Grand potential of free fermions on a three-dimensional net with coordination 4 and 5 at T = 1/2

The infinite net has sites A, B and C in each cell (r₁,r₂,r₃). The bonds are A–B, A–B(0,−1,0), A–C, A–C(−1,0,0), A–C(0,0,−1), B–C, B–C(−1,0,0) and their translates, where a bare letter means cell 0. Spinless fermions hop with the one-particle matrix h, whose elements are −1 on every bond, at zero chemical potential. With Boltzmann's constant 1, bound W = −T ln 2 − Ω, where Ω is the grand potential per site.

Bounds are rounded outwards (lower ones down, upper ones up), and the gaps between them come from the printed numbers.

Over h's eigenvalues ε, Ω = ⟨ε⟩/2 − T⟨ln 2cosh(ε/2T)⟩. So W is the mean of g(x) = (1/2) ln cosh(√x) over the spectrum of x = h². As a sum of T ln(1 + x/ν²) over Matsubara frequencies ν, g has derivatives of alternating sign. The largest absolute row sum of h is 5, so x ≤ 25.

Summing the squares in a row of hᵏ gives the diagonal of h²ᵏ.
At A, h²: 5×1² = 5; h⁴: 5² + 2² + 16×1² = 45; h⁶: 2×10² + 9² + 2×8² + 4² + 2×3² + 11×2² + 32×1² = 519; h⁸: 45² + 26² + 2×19² + 2×17² + 6×15² + 4×14² + 2×12² + 2×8² + 15×4² + 12×3² + 32×2² + 22×1² = 7049.
At B, h²: 4×1² = 4; h⁴: 4² + 2² + 14×1² = 34; h⁶: 2×9² + 2×8² + 4² + 12×2² + 30×1² = 384; h⁸: 34² + 26² + 2×17² + 4×15² + 4×14² + 2×12² + 2×11² + 8² + 4×5² + 14×4² + 8×3² + 18×2² + 36×1² = 5192.
At C, h²: 5×1² = 5; h⁴: 5² + 2×2² + 14×1² = 47; h⁶: 2×10² + 3×9² + 4² + 2×3² + 11×2² + 30×1² = 551; h⁸: 47² + 2×26² + 4×17² + 4×16² + 4×14² + 2×12² + 8² + 2×5² + 25×4² + 4×3² + 18×2² + 34×1² = 7469.

For k = 0, 1, …, the moments mₖ = ⟨xᵏ⟩ begin 1, 14/3, 42, 1454/3, 6570, 99298, 1617594, 83348146/3. The means of (25 − x)xᵏ begin 61/3, 224/3, 1696/3, 16640/3, 64952, 864856.

A Gauss, Radau or Lobatto rule replaces the spectrum by a few weighted nodes with the same moments up to order K, fixing none, one or both ends of x's range as nodes. The others are the roots of a polynomial that is orthogonal under the weight which vanishes at those ends. The rule integrates a Hermite interpolant of g, whose remainder has one sign, so rules with a node at 0 give lower bounds and the others upper bounds.
K = 1: Lobatto gives (61/75) g(0) + (14/75) g(25), so W ≥ 0.401.
   Gauss gives g(14/3), so W ≤ 0.741.
K = 2: Radau gives (13/27) g(0) + (14/27) g(9), so W ≥ 0.598.
   Radau gives 0.9534 g(224/61) + (182/3903) g(25) ≈ 0.5933 + 0.1004, so W ≤ 0.694.
K = 3: Lobatto gives (111/265) g(0) + 0.5658 g(53/7) + (14/915) g(25) ≈ 0 + 0.5835 + 0.0329, so W ≥ 0.616.
   Gauss, from the roots of 91x² − 1299x + 2240, gives 0.7408 g(2.006) + 0.2592 g(12.27) ≈ 0.2891 + 0.3643, so W ≤ 0.654.
K = 4: Radau, from the roots of 70x² − 1449x + 5771, gives 0.3377 g(0) + 0.55134 g(5.382) + 0.11093 g(15.32) ≈ 0 + 0.4511 + 0.1787, so W ≥ 0.629.
   Radau, from the roots of 555x² − 6616x + 8864, gives 0.6576 g(1.538) + 0.3356 g(10.38) + 0.006826 g(25) ≈ 0.206 + 0.425 + 0.015, so W ≤ 0.646.
K = 5: Lobatto, from the roots of 3324x² − 60259x + 209321, gives 0.3126 g(0) + 0.52603 g(4.6839) + 0.158411 g(13.4446) + 0.002921 g(25) ≈ 0 + 0.39036 + 0.23557 + 0.00629, so W ≥ 0.6322.
   Gauss, from the roots of 23388x³ − 595253x² + 3514401x − 2735296, gives 0.52083 g(0.91503) + 0.4168 g(7.504) + 0.06236 g(17.03) ≈ 0.1045 + 0.4273 + 0.1071, so W ≤ 0.6389.

Gaps are relative to the last row's midpoint, W ≈ 0.635, and some odd K are skipped.
K | W ≥ | W ≤ | gap/W
6 | 0.6343 | 0.6374 | 0.49%
7 | 0.6347 | 0.6361 | 0.22%
8 | 0.63519 | 0.63583 | 0.10%
10 | 0.63539 | 0.63554 | 0.024%
12 | 0.635431 | 0.635464 | 0.0052%
14 | 0.6354415 | 0.6354491 | 0.0012%
These rules and 14 exact moments took 0.3 s. The high-temperature series begins 7/6 − 7/4 + 727/135 − 1241/56 ≈ −17.36, with growing terms. Over a range of T, K = 8 gives:
T | W ≥ | W ≤
2 | 0.268539 | 0.268540
1 | 0.451855 | 0.451861
1/2 | 0.63519 | 0.63583
1/4 | 0.7586 | 0.7663
1/8 | 0.824 | 0.846

Now reverse the hopping's sign on the bond A–C and its translates.
At A, h²: 5×1² = 5; h⁴: 5² + 16×1² = 41; h⁶: 9² + 4×8² + 2² + 34×1² = 375.
At B, h²: 4×1² = 4; h⁴: 4² + 14×1² = 30; h⁶: 2×8² + 2×7² + 30×1² = 256.
At C, h²: 5×1² = 5; h⁴: 5² + 14×1² = 39; h⁶: 9² + 2×8² + 2×7² + 2² + 32×1² = 343.
The moments become 1, 14/3, 110/3, 974/3, 9310/3, 93974/3, …, first differing at m₂. With the same K for both models, it takes K = 5 to prove that this lowers Ω, by W ≥ 0.6444 against the old bound, W ≤ 0.6389.